A strict-correlation bound on the ground state of three electrons hopping on 8 sites in a row

A finite lattice model has three spin-polarized electrons, at most one per site. The sites are at A 0, B 1, C 2, D 3, E 4, F 5, G 6, H 7. The softened Coulomb pair energy 180/(r + 2) is rounded to w = 60, 45, 36, 30, 26, 23, 20 at distances r = 1, 2, 3, 4, 5, 6, 7. A trap 6r² around D gives the rounded site energies v = A 54, B 24, C 6, D 0, E 6, F 24, G 54, H 96. With n_i counting the particles on site i, the Hamiltonian is Ĥ = T + Σ v_i n_i + W, where W is the total repulsion and T hops with amplitude −t = −5 along the bonds AB, BC, CD, DE, EF, FG, GH. E₀ is its lowest eigenvalue.

Bounds are rounded outwards (lower ones down, upper ones up). Gaps come from the printed numbers.

The pair energies are
   B  C  D  E  F  G  H
A 60 45 36 30 26 23 20
B    60 45 36 30 26 23
C       60 45 36 30 26
D          60 45 36 30
E             60 45 36
F                60 45
G                   60

Upper bounds. Without hopping, the best configuration (list of occupied sites) is BDF, with repulsion 45 + 30 + 45 = 120 and site energy 48, so E₀ ≤ 168. A trial vector from diagonalizing 56 states gives E₀ ≤ 156.62, with ⟨n⟩ = A 0.05, B 0.72, C 0.31, D 0.85, E 0.30, F 0.72, G 0.05, H 0.0005. Gaps are relative to the 11.38 that hopping gains.

Lower bounds. For any potential u, Ĥ = (T + Σ (v_i + u_i) n_i) + (W − Σ u_i n_i). The first part describes free fermions, and is at least the sum of its lowest filled levels, which are rounded down here. The second is classical, and is at least its minimum over the 56 configurations.
1. Take u = 0. The filled levels sum to −4.96 + 4.67 + 9.48 = 9.19. The classical minimum is 86, at ADH (tied with AEH). So E₀ ≥ 95.19 (gap 540%).
2. Take u = −v, which leaves bare hopping. The filled levels sum to −9.40 − 7.67 − 5.00 = −22.07. The classical minimum is 120 + 48 = 168, at BDF. So E₀ ≥ 145.93 (gap 94%).
3. Take the mean field of the trial occupations, Σ_{j≠i} w_ij ⟨n_j⟩, rounded and shifted: u = (24, 1, 44, 12, 45, 0, 24, 4). The filled levels sum to 10.68 + 22.71 + 23.66 = 57.05. The classical minimum is 98 − 93 = 5, at AEG. So E₀ ≥ 62.05 (gap 831%).
4. Maximize over u, which is Kohn–Sham theory with the strictly correlated functional, and round: u = (13, 34, 55, 55, 55, 34, 13, 0). The filled levels sum to 49.12 + 53.03 + 55.51 = 157.66. The classical minimum is 120 − 123 = −3, at ACE (tied with BCE, BDE, BDF, CDF, CEF, CEG and CEH). So E₀ ≥ 154.66 (gap 17%).

Before u is rounded, mixtures of the free ground states and of the classical minima share one density, A 0.11, B 0.71, C 0.30, D 0.76, E 0.30, F 0.70, G 0.12, H 0.002 (uncertified). The determinant of the filled levels is itself a trial state, with energy at most 157.7. The gap of 1.96 has two sources: the trial vector lies 0.63 above step 4's sum of levels and 1.33 above its classical minimum. Eight of the vector's likeliest configurations are
configuration | repulsion W | Σu | W − Σu above its minimum | probability
BDF | 45 + 30 + 45 = 120 | 123 | 0 | 0.432
CDF | 60 + 36 + 45 = 141 | 144 | 0 | 0.151
BDE | 45 + 36 + 60 = 141 | 144 | 0 | 0.150
BEF | 36 + 30 + 60 = 126 | 123 | 6 | 0.040
BCF | 60 + 30 + 36 = 126 | 123 | 6 | 0.039
CDE | 60 + 45 + 60 = 165 | 165 | 3 | 0.036
CEF | 45 + 36 + 60 = 141 | 144 | 0 | 0.027
BCE | 60 + 36 + 45 = 141 | 144 | 0 | 0.027

Changing the hopping, with u optimized anew and each gap relative to that hopping's gain:
t | E₀ ≥, with u = 0 | E₀ ≥, best u | E₀ ≤ | gap
1 | 97.8 | 166.916 | 167.143 | 26%
3 | 96.9 | 161.48 | 162.59 | 21%
5 | 95.1 | 154.66 | 156.62 | 17%
10 | 86.6 | 135.76 | 139.32 | 12%
30 | 20.5 | 54.99 | 59.49 | 4.1%
100 | −272.3 | −247.59 | −242.60 | 1.2%